A ground-state bootstrap for a spin-½ chain with XZ, YY and X terms

Each site n ∈ ℤ has a spin ½, with Pauli matrices Xₙ, Yₙ, Zₙ, and

H = Σₙ [−XₙZₙ₊₁ + 2 YₙYₙ₊₁ + Xₙ].

Without a trial state, bound ⟨Zₙ⟩ and the energy per site, e, in every translation-invariant ground state.

Bounds are rounded outwards (lower ones down, upper ones up). Widths and percentages come from the printed bounds.

A ground state is stationary and no local operator A can lower its energy, so ⟨[H, A]⟩ = 0 and ⟨A†[H, A]⟩ ≥ 0. Here

[H, Xₙ] = 2i(−Xₙ₋₁Yₙ − 2Yₙ₋₁Zₙ − 2ZₙYₙ₊₁),
[H, Yₙ] = 2i(Zₙ + Xₙ₋₁Xₙ − ZₙZₙ₊₁),
[H, Zₙ] = 2i(−Yₙ + 2Yₙ₋₁Xₙ + 2XₙYₙ₊₁ + YₙZₙ₊₁).

A semidefinite program over locally translation-invariant density matrices on three spins gives only ⟨Zₙ⟩ ≥ −1. Each line adds one equation, or the real part of one inequality, rescaled and with its strings translated to the origin. It was picked for its gain and brevity, from up to 12 violated ones tried at that step. Its value at the previous optimum and the program's new bound follow.
- A = Y₁: ⟨Z₁ + X₁X₂ − Z₁Z₂⟩ = 0 (was −2.00), and now ⟨Zₙ⟩ ≥ −0.523.
- A = 2X₁ − Y₁Y₂ + 2iZ₁Y₂: ⟨7X₁ + 2X₁X₂ − 5X₁Z₂ + 17Y₁Y₂ − Z₁Z₂ + 8Y₁Y₃ − 2X₁X₂Z₃ + 2Y₁X₂Y₃ + Z₁Z₂Z₃⟩ ≤ −10 (was 8.86), and now ⟨Zₙ⟩ ≥ −0.459.
- A = Z₁ + X₂ + Z₁X₂: ⟨X₁ + X₁X₂ + X₁Z₂ + 5Y₁Y₂ + 2Y₁Y₂X₃ + 2Z₁Y₂Y₃⟩ ≤ 0 (was 0.32), and now ⟨Zₙ⟩ ≥ −0.446.
- A = Z₁Y₂: ⟨2X₁ − Y₁Y₂ + Z₁Z₂ + 2Y₁X₂Y₃ − Z₁Z₂Z₃⟩ = 0 (was −0.52), and now ⟨Zₙ⟩ ≥ −0.429.

Starting afresh from ⟨Zₙ⟩ ≤ 1:
- A = Z₁ + Z₂ − 2iY₁X₂: ⟨X₁ − 2X₁X₂ − 3X₁Z₂ + 12Y₁Y₂ + 4Z₁Z₂ + 4Y₁Y₃⟩ ≤ −4 (was 4.00), and now ⟨Zₙ⟩ ≤ 0.692.
- A = Y₁: ⟨Z₁ + X₁X₂ − Z₁Z₂⟩ = 0 (was 0.52), and now ⟨Zₙ⟩ ≤ 0.480.
- A = 2X₁ − Y₁Y₂ + 2iZ₁Y₂: ⟨7X₁ + 2X₁X₂ − 5X₁Z₂ + 17Y₁Y₂ − Z₁Z₂ + 8Y₁Y₃ − 2X₁X₂Z₃ + 2Y₁X₂Y₃ + Z₁Z₂Z₃⟩ ≤ −10 (was −7.25), and now ⟨Zₙ⟩ ≤ 0.304.
- A = 2Z₂ − 2iY₁X₂ − Z₁X₂: ⟨13X₁ − 8X₁Z₂ + 38Y₁Y₂ + 2Z₁Z₂ + 16Y₁Y₃ + 8X₁Y₂Y₃ − 4Y₁X₂Y₃ − 2Z₁Z₂Z₃⟩ ≤ −20 (was −17.30), and now ⟨Zₙ⟩ ≤ 0.280.

Starting afresh from e ≤ 2.449:
- A = Z₂ − iY₁X₂: ⟨X₁ − X₁Z₂ + 4Y₁Y₂ + 2Y₁Y₃⟩ ≤ −2 (was 5.72), and now e ≤ 0.001.
- A = 2Y₂ − 2iX₁X₂ − iZ₁Z₂: ⟨3X₁ + 2Z₁ − 9X₁Z₂ + 8Y₁Y₂ + 2Z₁X₂ − 8Y₁Y₃ − 2Z₁Z₃⟩ ≤ −4 (was 8.14), and now e ≤ −0.666.
- A = 2Y₁Y₂ − iY₁Z₂ − iZ₁Y₂: ⟨8X₁ − 2Z₁ + 4X₁X₂ − 6X₁Z₂ + 4Y₁Y₂ − 2Z₁Z₂ − X₁Z₃ − 2X₁X₂Z₃ − 2X₁Z₂X₃⟩ ≤ −4 (was 0.33), and now e ≤ −0.794.

The state may be averaged over complex conjugation and over the Pauli strings that commute with H, which settles many equations. With the remaining ones that fit the window (for single strings A within it), and the inequalities of all A on k adjacent spins, the bounds are as follows. Widths are those of e, relative to the estimate |e| ≈ 2.24294 from the trial state below.

spins | k | equations | ⟨Zₙ⟩ | e | width / |e| | time
3 | 2 | 5 | −0.339 to 0.045 | −2.331 to −1.443 | 40% | 0.08 s
4 | 3 | 22 | −0.208 to −0.031 | −2.328 to −1.712 | 27% | 0.6 s
5 | 3 | 92 | −0.184 to −0.039 | −2.2564 to −1.787 | 21% | 2 s
6 | 3 | 376 | −0.155 to −0.046 | −2.256 to −1.841 | 19% | 32 s

A matrix-product state of bond dimension 32 has ⟨Zₙ⟩ = −0.0575 and proves e ≤ −2.24294. On five spins:

conditions | ⟨Zₙ⟩
equations only | −0.342 to 0.650
equations, k = 1 | −0.294 to 0.441
equations, k = 2 | −0.234 to −0.008
equations, k = 3 | −0.184 to −0.039
e ≤ −2.24294 only | −0.161 to 0.049
equations, k = 3, e ≤ −2.24294 | −0.068 to −0.047

The interval from commutators, of width 0.145, is 1.4 times narrower than the one from the trial energy, of width 0.210. On five spins positivity alone gives e ≥ −2.2658, and commutators raise that to −2.2564, closing about 41% of its gap to −2.24294. Without a trial state, the best bounds are −0.155 ≤ ⟨Zₙ⟩ ≤ −0.046 and −2.256 ≤ e ≤ −1.841. They come from the first table's row for six spins. The programs' certificates are not printed.